Ground-space overlaps and the gap of a 4-state chain with a matrix-product ground state

On an infinite chain with the states |0⟩, |1⟩, |2⟩, |3⟩, Ω has amplitudes ⋯A(s₁)A(s₂)⋯, where
A(0) = [[1,1], [−2,0]]
A(1) = [[0,1], [0,1]]
A(2) = [[0,1], [1,1]]
A(3) = [[2,0], [0,1]]
In H = Σhᵢ, each h projects 2 adjacent sites on the kernel of their density matrix in Ω. Bound the bulk gap Δ.

All bounds are rounded outwards (lower ones down, upper ones up). Percentages come from the printed bounds.

The entries of A(s₁)A(s₂) give the 2-site states that occur in Ω:
(1,1): −|00⟩ + |02⟩ + 2|03⟩ − 2|10⟩ + |12⟩ − 2|20⟩ + |22⟩ + 2|30⟩ + 4|33⟩
(1,2): |00⟩ + 2|01⟩ + 2|02⟩ + |03⟩ + |11⟩ + |12⟩ + |13⟩ + |21⟩ + |22⟩ + |23⟩ + 2|30⟩ + 2|31⟩ + 2|32⟩
(2,1): −2|00⟩ − 4|03⟩ − 2|10⟩ + |12⟩ − |20⟩ + |22⟩ + 2|23⟩ − 2|30⟩ + |32⟩
(2,2): −2|00⟩ − 2|01⟩ − 2|02⟩ + |11⟩ + |12⟩ + |13⟩ + |20⟩ + 2|21⟩ + 2|22⟩ + |23⟩ + |31⟩ + |32⟩ + |33⟩
They span 4 of 16 dimensions. Products of length 1 span all 2×2 matrices and 2 sites have exactly 4 zero-energy states. So on any longer stretch those differ only by their end indices, and Ω is the infinite chain's only one.

Lower bounds. Let εₘ be the least nonzero level of m consecutive terms with open ends. Terms more than 1 apart commute, so their products are ≥ 0, and ‖h‖ ≤ 1. Squaring the block and adding its translates, as Knabe did, then gives Δ ≥ (mεₘ − 1)/(m − 1). Gosset and Mozgunov's weights j(m + 1 − j) on the terms give (25/21)(ε₄ − 1/5) at m = 4. A semidefinite program also finds a γ for which H² − γH splits into positive m-term pieces and positive distant products, so Δ ≥ γ.
m | largest matrix | εₘ ≥ | Knabe | Gosset–Mozgunov | unknowns in the program | γ | seconds
2 | 64 | 0.3028 | none | none | 78 | fails (≈ −0.049) | 0.04
3 | 256 | 0.2846 | none | none | 1830 | 0.2424 | 5
4 | 1024 | 0.2776 | 0.0368 | 0.0923 | – | not run | 1

The transfer map E(X) = ΣA(s)XA(s)ᵀ is [[5,1,1,3], [−2,2,−1,2], [−2,−1,2,2], [5,1,1,3]] on X₁₁,X₁₂,X₂₁,X₂₂. From x(x − 1)(x − 3)(x − 8) = 0 its top eigenvalue is λ = 8, with left eigenvector L = [[31,8], [8,25]] and right R = diag(1, 1). The next in modulus is 3, so the correlation length is 1.02.

Inner products of n-site ground states are entries of Eⁿ:
E²: [[36,9,9,28], [−2,5,−4,2], [−2,−4,5,2], [36,9,9,28]]
E³: [[284,73,73,228], [−2,14,−13,2], [−2,−13,14,2], [284,73,73,228]]
E⁴: [[2268,585,585,1828], [−2,41,−40,2], [−2,−40,41,2], [2268,585,585,1828]]
E⁵: [[18140,4681,4681,14628], [−2,122,−121,2], [−2,−121,122,2], [18140,4681,4681,14628]]
They fix δ = ‖G_XY G_YZ − G_XYZ‖, where G projects on the zero-energy states of adjacent stretches X, Y, Z. Following Fannes, Nachtergaele and Werner, cover the chain by blocks XY of m terms, s = |X| = |Z| sites apart. Each is at least εₘ(1 − G), and those projectors add up to an operator with gap at least 1 − 2δ. Averaging over the s placements gives Δ ≥ (s/m)εₘ(1 − 2δ):
2+1+2 sites: δ ≤ 0.54, no bound
2+2+2 sites: δ ≤ 0.146, Δ ≥ (2/3)·0.2846·0.708 ≥ 0.134
3+2+3 sites: δ ≤ 0.147, Δ ≥ (3/4)·0.2776·0.706 ≥ 0.146
Nachtergaele's martingale method instead sorts an excitation by the leftmost site Z at which it leaves the ground space. If YZ has n sites and m terms, X is infinite and δ√n < 1, then Δ ≥ εₘ(1 − δ√n)²/m:
∞+2+1 sites: δ ≤ 0.143, δ√3 ≤ 0.248, Δ ≥ 0.3028·0.752²/2 ≥ 0.0856
∞+3+1 sites: δ ≤ 0.0516, δ√4 ≤ 0.104, Δ ≥ 0.2846·0.896²/3 ≥ 0.0761
∞+4+1 sites: δ ≤ 0.0193, δ√5 ≤ 0.044, Δ ≥ 0.2776·0.956²/4 ≥ 0.0634

One site has density matrix [[130,39,−3,38], [39,72,72,33], [−3,72,97,49], [38,33,49,149]]/448. A single mode Σₓe^(ikx)(Oₓ − ⟨O⟩)Ω is orthogonal to Ω, so Δ is at most its energy f/S, where f and S are the Fourier sums over all x of ⟨O₀†HOₓ⟩ and of the connected Cₓ = ⟨O₀†Oₓ⟩. Cₓ and S come from unrounded values. The 9 best distinct bounds from the |s⟩⟨t|, with k the best multiple of π/2 or π/3 for each O:
O | ⟨O⟩ | C₀, C₁, C₂ | f | k | S | Δ ≤
|0⟩⟨2| | −3/448 | 0.216, −0.0291, 0.00683 | 0.241 − 0.0577 cos k | 0 | 0.177 | 1.04
|0⟩⟨3| | 19/224 | 0.325, 0.0737, 0.0255 | 0.348 + 0.00845 cos k | 0 | 0.556 | 0.642
|1⟩⟨3| | 33/448 | 0.327, 0.0255, 0.0101 | 0.507 − 0.00582 cos k | 0 | 0.405 | 1.24
|2⟩⟨2| | 97/448 | 0.170, 0.0187, 0.00401 | 0.269 + 0.00423 cos k | 0 | 0.216 | 1.27
|2⟩⟨3| | 7/64 | 0.321, 135/4096, 29/3584 | 0.458 + 0.0123 cos k | 0 | 0.403 | 1.17
|3⟩⟨0| | 19/224 | 0.283, 0.0737, 0.0255 | 0.3446 + 0.03501 cos k | 0 | 0.5135 | 0.740
|3⟩⟨1| | 33/448 | 0.155, 0.0255, 0.0101 | 0.2105 + 0.01586 cos k | 0 | 0.2331 | 0.972
|3⟩⟨2| | 7/64 | 0.205, 135/4096, 29/3584 | 0.286 + 0.0314 cos k | 0 | 0.286 | 1.11
|3⟩⟨3| | 149/448 | 0.222, 0.0348, 0.00221 | 0.3270 + 0.02893 cos k | 0 | 0.2965 | 1.21
Optimizing a plane wave of one tensor that replaces the A's on 1, 2, 3, 4 sites (12, 48, 192, 768 parameters, 3 s) gives Δ ≤ 0.275, 0.2510, 0.2503, 0.2502 at k = 0.

So 0.2424 ≤ Δ ≤ 0.2502, a width of 3.1% of the upper bound. Overlapping blocks reach 58% of the upper bound, and the martingale method 34%.